³⁷Ar in the s1/2–d3/2 shell model with pairing and quadrupole forces, spin 1/2

³⁷Ar is modelled as four protons and five neutrons outside an inert ²⁸Si core, in the finite basis of the orbits 1s1/2 and 0d3/2 at ε = 0 and 1.3 MeV. They interact only through isovector pairing of time-reversed states, with G = 0.6 MeV (so that a J = 0 pair in one orbit gains (j + ½)G), and the force −0.12 MeV·(r₁r₂/b²)² P₂(cos θ₁₂) between distinct nucleons, for oscillator orbitals of length b. Bound E, the lowest of the 6 levels with spin I = 1/2.

After allowing for any numerical error, bounds are rounded outwards (lower ones down, upper ones up). Gaps come from the printed numbers, and each set of other percentages is rounded to sum to 100%, counting any unlisted rest.

Diagonal elements of the interaction V, in MeV:
s1/2–s1/2, J = 0, 1: −0.60, 0
s1/2–d3/2, J = 1, 2: −0.24, −0.05 (T = 0) and 0.24, 0.05 (T = 1)
d3/2–d3/2, J = 0…3: −1.49, −0.06, 0.18, −0.06
Between J = 0 pairs in s1/2, d3/2, V ≈ [−0.60, −1.19; −1.19, −1.49].

Average over all determinants of protons (s1/2)² (d3/2)², neutrons (s1/2)² (d3/2)³. Pair counts times means of the unrounded V, isospin 0 then 1, are 3·0 + 3·(−0.600) for s1/2–s1/2, 5·(−0.120) + 15·0.120 for s1/2–d3/2 and 3.75·(−0.059) + 6.25·(−0.102) for d3/2–d3/2. With Σε = 6.5, this centroid, taken without regard to spin, is 5.04.

H is the sum over 36 pairs of V + (ε₁ + ε₂)/8, whose lowest eigenvalues, with their (J, T), are at least −2.107 (0, 1), −0.306 (1, 0), −0.012 (1, 0) and 0.114 (2, 0). So E ≥ 36·(−2.107) ≥ −75.86. By Sasaki's bound one pair state holds at most (9 − 1)/2 = 4 pairs, so filling the multiplets gives E ≥ 12·(−2.107) + 12·(−0.306) + 12·(−0.012) ≥ −29.10.

Minimizing ⟨H⟩ over two-body density matrices that obey necessary conditions gives a lower bound. Coupled to good angular momentum, the matrix has 15 entries, with ⟨I²⟩ = 3/4 and ⟨T²⟩ ≥ 3/4. D, Q and G require ⟨O†O⟩ ≥ 0 for O = aa, a†a† and a†a, and T1 and T2 require ⟨O†O + OO†⟩ ≥ 0 for a†a†a† and a†a†a, in blocks labelled by the rank and isospin of O. Where a row's optimum clearly violates a block not yet imposed, one is named.
conditions | blocks, largest size | E ≥ | gap | violated eigenvalue | time
D | 6, 3 | −39.86 | 1904% | G(1, 0): −7.8 | 10 ms
DQ | 12, 3 | 1.04 | 141% | G(1, 0): −0.11 | 10 ms
DG | 14, 4 | 1.44 | 124% | Q(1, 0): −0.086 | 20 ms
DQG | 20, 4 | 1.97 | 101% | T2(3/2, 1/2): −0.024 | 30 ms
+T1 | 27, 5 | 1.97 | 101% | T2(3/2, 1/2): −0.024 | 30 ms
+T2 | 36, 17 | 2.08 | 97% | – | 70 ms
From above, diagonalization (21 states, 20 ms) gives 4.32. So 2.08 ≤ E ≤ 4.32 MeV, with the lower bound from the +T2 row, whose own certificate isn't printed. Gaps to that upper bound are shares of 2.32 MeV, the depth of V's lowest eigenvalue.

In the trial state, the DQG certificate's squares make up its gap of 2.35 MeV (G 85%, Q 15%). Of its 8 G blocks, these matter most. Listed, from unrounded values, are the lowest eigenvalue at the DQ optimum, the MeV lost if the block is dropped, its squares' value in the trial state, and the main transitions in its leading square.
block | eigenvalue | loss | value | transitions
(3, 0) | −0.09 | 0.29 | 0.25 | 100% d3/2→d3/2
(1, 0) | −0.11 | 0.22 | 0.89 | 46% d3/2→s1/2, 30% d3/2→d3/2, 14% s1/2→s1/2
(2, 0) | −0.10 | 0.12 | 0.86 | 81% d3/2→s1/2, 19% s1/2→d3/2

The orbits' occupations (uncertified), and the number of pairs in the fullest J = 0 isotriplet:
optimum | s1/2 | d3/2 | pairs
DQ | 3.57 | 5.43 | 3.62
DQG | 3.72 | 5.28 | 3.10
+T1 | 3.72 | 5.28 | 3.10
+T2 | 3.74 | 5.26 | 3.09
diagonalization | 2.93 | 6.07 | 2.43

With ⟨H⟩ ≤ 4.33 (just above the upper bound) added, the last rung proves that the lowest state has, on average, 2.13 to 4.00 nucleons in s1/2 and 4.99 to 6.87 in d3/2.